The Ising ferromagnet in a field on the dual martini lattice, from its Lee–Yang zeros

The infinite dual martini lattice has sites A and B in each cell (r₁,r₂). The bonds are A–A(1,0), A–A(0,1), A–A(1,−1), A–B, A–B(−1,0), A–B(0,−1) and their translates, where a bare letter means cell 0. Relative to all spins up, each bond of unlike spins has weight u = e^(−2βJ) = 4/5, and each down spin z = e^(−2βh) = 1/4. Bound p = lim (ln Z)/N per site.

Bounds are rounded outwards (lower ones down, upper ones up), and the table's gaps come from the printed numbers.

By Lee and Yang all zeros lie at z = e^(iθ), so p is the mean of g(x) = ½ ln(9/16 + (1/4)x) over x = 2 − 2cos θ in [0, 4], and g's derivatives alternate in sign. The cluster expansion p = Σ bₖzᵏ gives cₖ = ⟨cos kθ⟩ = −k bₖ, and then ⟨x⟩ = 2 − 2c₁, ⟨x²⟩ = 6 − 8c₁ + 2c₂, and so on.

A cell has one site of coordination 3 and one site of coordination 9, six bonds, five triangles and nine four-rings. Expanding the density of down spins on Weitz's tree of self-avoiding walks gives, per cell of two sites:
2b₁ = u³ + u⁹, so c₁ ≈ −0.3231
2b₂ = −(1/2)u⁶ + 3u¹⁰ − 3u¹² + 3u¹⁶ − (7/2)u¹⁸, so c₂ ≈ −0.006284
2b₃ = (1/3)u⁹ + 3u¹¹ − 9u¹³ + 9u¹⁵ + 12u¹⁷ − 36u¹⁹ + 23u²¹ + 9u²³ − 30u²⁵ + (58/3)u²⁷, so c₃ ≈ −0.1116
2b₄ = (3/4)u¹² − 9u¹⁴ + 30u¹⁶ − 6u¹⁸ − (219/2)u²⁰ + 198u²² − (143/2)u²⁴ − 270u²⁶ + 426u²⁸ − 169u³⁰ − (357/2)u³² + 288u³⁴ − (519/4)u³⁶, so c₄ ≈ −0.02842
2b₅ = −(14/5)u¹⁵ + 36u¹⁷ − 69u¹⁹ − 89u²¹ + 588u²³ − 840u²⁵ − 427u²⁷ + 2721u²⁹ − 3105u³¹ − 282u³³ + 4683u³⁵ − 4902u³⁷ + 877u³⁹ + 2637u⁴¹ − 2796u⁴³ + (4856/5)u⁴⁵, so c₅ ≈ −0.05967
2b₆ = (113/6)u¹⁸ − 93u²⁰ + (225/2)u²² + 700u²⁴ − (5337/2)u²⁶ + 2139u²⁸ + (12685/2)u³⁰ − 18450u³² + 13587u³⁴ + 20677u³⁶ − 54258u³⁸ + 39342u⁴⁰ + (47693/2)u⁴² − 71949u⁴⁴ + (107151/2)u⁴⁶ + 2239u⁴⁸ − 34920u⁵⁰ + 27555u⁵² − (23390/3)u⁵⁴, so c₆ ≈ −0.01525

For k = 0, 1, …, the moments mₖ = ⟨xᵏ⟩ begin 1, then about 2.64622, 8.57230, 29.8410, 107.565, 395.791. The means of (4 − x)xᵏ begin about 1.35378, 2.01257, 4.44818, 11.7993, 34.4681. These means, and the rules and series below, use the unrounded cₖ.

A Gauss, Radau or Lobatto rule replaces the spectrum by a few weighted nodes with the same moments up to order K, fixing none, one or both ends of x's range as nodes. The others are the roots of a polynomial that is orthogonal under the weight which vanishes at those ends. The rule integrates a Hermite interpolant of g, whose remainder has one sign, so rules with a node at 0 give lower bounds and the others upper bounds.
K = 1: Lobatto gives 0.3384 g(0) + 0.6616 g(4) ≈ −0.0974 + 0.1476, so p ≥ 0.050.
   Gauss gives g(2.646), so p ≤ 0.102.
K = 2: Radau gives 0.18313 g(0) + 0.81687 g(3.2395) ≈ −0.0527 + 0.1293, so p ≥ 0.0766.
   Radau gives 0.5386 g(1.487) + 0.4614 g(4) ≈ −0.0183 + 0.1030, so p ≤ 0.0847.
K = 3: Lobatto gives 0.1108 g(0) + 0.5088 g(2.210) + 0.3804 g(4) ≈ −0.0319 + 0.0277 + 0.0849, so p ≥ 0.0807.
   Gauss, from the roots of x² − 4.5590x + 3.4918, gives 0.3595 g(0.9740) + 0.64045 g(3.5850) ≈ −0.03877 + 0.12091, so p ≤ 0.0822.
K = 4: Radau, from the roots of x² − 5.2602x + 5.7633, gives 0.072177 g(0) + 0.36805 g(1.5558) + 0.55977 g(3.7044) ≈ −0.020764 − 0.009159 + 0.111348, so p ≥ 0.08142.
   Radau, from the roots of x² − 3.56156x + 2.00897, gives 0.261302 g(0.70272) + 0.431314 g(2.85884) + 0.307384 g(4) ≈ −0.03966 + 0.05277 + 0.06859, so p ≤ 0.08170.

Gaps are relative to the last row's midpoint, p ≈ 0.0816.
K | p ≥ | p ≤ | gap/p
5 | 0.081561 | 0.081615 | 0.066%
6 | 0.081588 | 0.081599 | 0.013%
7 | 0.0815935 | 0.0815959 | 0.0029%
These rules and 7 exact moments took 2 s. The cluster expansion begins with about 0.080777 + 0.00019638 + 0.00058117 + 2.7753×10⁻⁵ ≈ 0.08158. Over a range of z, K = 7 gives:
z | p ≥ | p ≤
1/10 | 0.032380 | 0.032381
1/4 | 0.081593 | 0.081596
1/2 | 0.16756 | 0.16799
3/4 | 0.2594 | 0.2666
9/10 | 0.309 | 0.335

The magnetization is M = ⟨(15/16)/(9/16 + (1/4)x)⟩. That function's derivatives have the opposite signs, so the K = 7 rules swap sides and give 0.833812 ≤ M ≤ 0.833848. Using only |cₖ| ≤ 1 beyond order 7 would leave a gap of 4.9×10⁻⁶ in p, 2.0 times the one in the row K = 7.